Hydrogen in a spherical cavity with a harmonic potential: local-energy bounds

In atomic units, H = −½∇² − 1/r + ½r² acts in the 3D continuum region r < 1, with ψ = 0 at r = 1. Bound E, the lowest level with ℓ = 1, from both sides. Levels are counted within that sector.

Bounds, including intermediate ones, are rounded outwards (lower ones down, upper ones up). Gaps and shortfalls come from the printed numbers.

The term ½r² is at least 0. Removing the wall at r = 1 lowers every level, to the Coulomb level n = 1 + 1 = 2, so E ≥ −1²/(2·2²) = −0.1250. A share 0.11 of the kinetic energy holds −1/r above its level n = 2, −0.125/0.11. The other 0.89 sees the empty cavity, whose lowest level exceeds 10.09, so E ≥ 0.89·10.09 − 0.125/0.11 ≥ 7.843. The tangent 1/r ≤ (11/32)/r² + 8/11 turns the empty cavity's Bessel order 3/2 into 5/4. That function's first positive zero exceeds 4.165, so E ≥ 4.165²/2 − 8/11 ≥ 7.946.

Put r = x and write the radial function as r f(x). On 0 < x < 1,
  Hf = [−x f″ − 4f′ − (2 − x³)f]/(2x).
The boundary condition is f(1) = 0. If f > 0 inside, E lies between the extremes of the local energy e = Hf/f (Barta). For e to stay finite, f needs f′(0) = −½f(0) (the cusp) and f″(1) = −4f′(1).

For f = a₀ + a₁x + a₂x² + a₃x³ that means a₀ + 2a₁ = 0, a₀ + a₁ + a₂ + a₃ = 0 and 2a₁ + 5a₂ + 9a₃ = 0, so f = 8 − 4x − 11x² + 7x³ = (1 − x)(8 + 4x − 7x²). Then e = (118 + 14x + 8x² + 4x³ − 7x⁴)/(16 + 8x − 14x²), which is least near x = 0.20 and greatest at x = 1, so 7.10 ≤ E ≤ 13.7.

Degree 4 allows:
  f = (1 − x)(2 + x − 3x² + x³) = 2 − x − 4x² + 4x³ − x⁴,
  f′ = −1 − 8x + 12x² − 4x³,
  f″ = −8 + 24x − 12x²,
  2x·Hf = 42x − 64x² + 22x³ + x⁴ − 4x⁵ + 4x⁶ − x⁷,
  e = (42 − 22x + x³ − 3x⁴ + x⁵)/(4 + 2x − 6x² + 2x³).
Expand both polynomials in x^j(1 − x)^(5 − j):
j | numerator | denominator | ratio
0 | 42 | 4 | 10.50
1 | 188 | 22 | 8.55
2 | 332 | 42 | 7.90
3 | 289 | 36 | 8.03
4 | 121 | 14 | 8.64
5 | 19 | 2 | 9.50
The denominators are positive, so f has no other zero and e is a weighted mean of the ratios. Rows 2 and 0 prove 7.90 ≤ E ≤ 10.50.

Degree 8 does better:
  f = (1 − x)(442 + 221x − 478x² − 191x³ + 207x⁴ + 115x⁵ − 119x⁶ + 25x⁷) = 442 − 221x − 699x² + 287x³ + 398x⁴ − 92x⁵ − 234x⁶ + 144x⁷ − 25x⁸,
  f′ = −221 − 1398x + 861x² + 1592x³ − 460x⁴ − 1404x⁵ + 1008x⁶ − 200x⁷,
  f″ = −1398 + 1722x + 4776x² − 1840x³ − 7020x⁴ + 6048x⁵ − 1400x⁶,
  2x·Hf = 7432x − 3768x² − 11276x³ + 2663x⁴ + 12121x⁵ − 9325x⁶ + 2310x⁷ − 42x⁸ − 234x⁹ + 144x¹⁰ − 25x¹¹,
  e = (7432 + 3664x − 7612x² − 4949x³ + 7172x⁴ − 2153x⁵ + 157x⁶ + 115x⁷ − 119x⁸ + 25x⁹)/(884 + 442x − 956x² − 382x³ + 414x⁴ + 230x⁵ − 238x⁶ + 50x⁷).
Expand both polynomials in x^j(1 − x)^(9 − j):
j | numerator | denominator | ratio
0 | 7432 | 884 | 8.40724
1 | 70552 | 8398 | 8.40105
2 | 289252 | 34404 | 8.40751
3 | 668647 | 79558 | 8.40452
4 | 959242 | 114182 | 8.40099
5 | 885964 | 105434 | 8.40302
6 | 527337 | 62730 | 8.40646
7 | 195445 | 23250 | 8.40624
8 | 41052 | 4884 | 8.40541
9 | 3732 | 444 | 8.40541
Rows 4 and 2, rounded outwards, prove 8.40099 ≤ E ≤ 8.40752. Subdivision sharpens that to 8.40375 ≤ E ≤ 8.40724, with e least near x = 0.47.

The next level in the sector is Δ ≈ 19.2 higher. Polynomials fitted to flatten e about a numerical solution's energy, checked exactly, give:
degree | lower | upper | gap/Δ | seconds
5 | 8.21 | 8.61 | 0.021 | 0.008
7 | 8.398 | 8.410 | 6.3e-4 | 0.01
9 | 8.40435 | 8.40455 | 1.0e-5 | 0.02
11 | 8.4044472 | 8.4044495 | 1.2e-7 | 0.02

At E ≈ 8.404 the eigenfunction's series begins 1 − 0.5x − 1.58x² + 0.643x³ + 0.939x⁴ − 0.329x⁵, and f/442 begins 1 − 0.5x − 1.58x² + 0.649x³ + 0.900x⁴ − 0.208x⁵. The printed f of degree 8 has ⟨r⟩ ≈ 0.5801, against 0.5801 for the eigenfunction (both uncertified). Its bounds are 1.8e-4 Δ apart, while its mean energy agrees with E to 1e-8 Δ. The comparison bounds fall short of the best upper bound by 0.44 Δ (free atom), 0.029 Δ (shared kinetic energy) and 0.024 Δ (inverse-square tangent).

Local-energy bounds on the lowest level at four values of ℓ:
ℓ | lower | upper
0 | 2.499 | 2.501
1 | 8.404 | 8.405
2 | 15.183 | 15.184
3 | 23.137 | 23.138
So E lies above the lowest level of ℓ = 0, and below every level of ℓ = 2 and 3.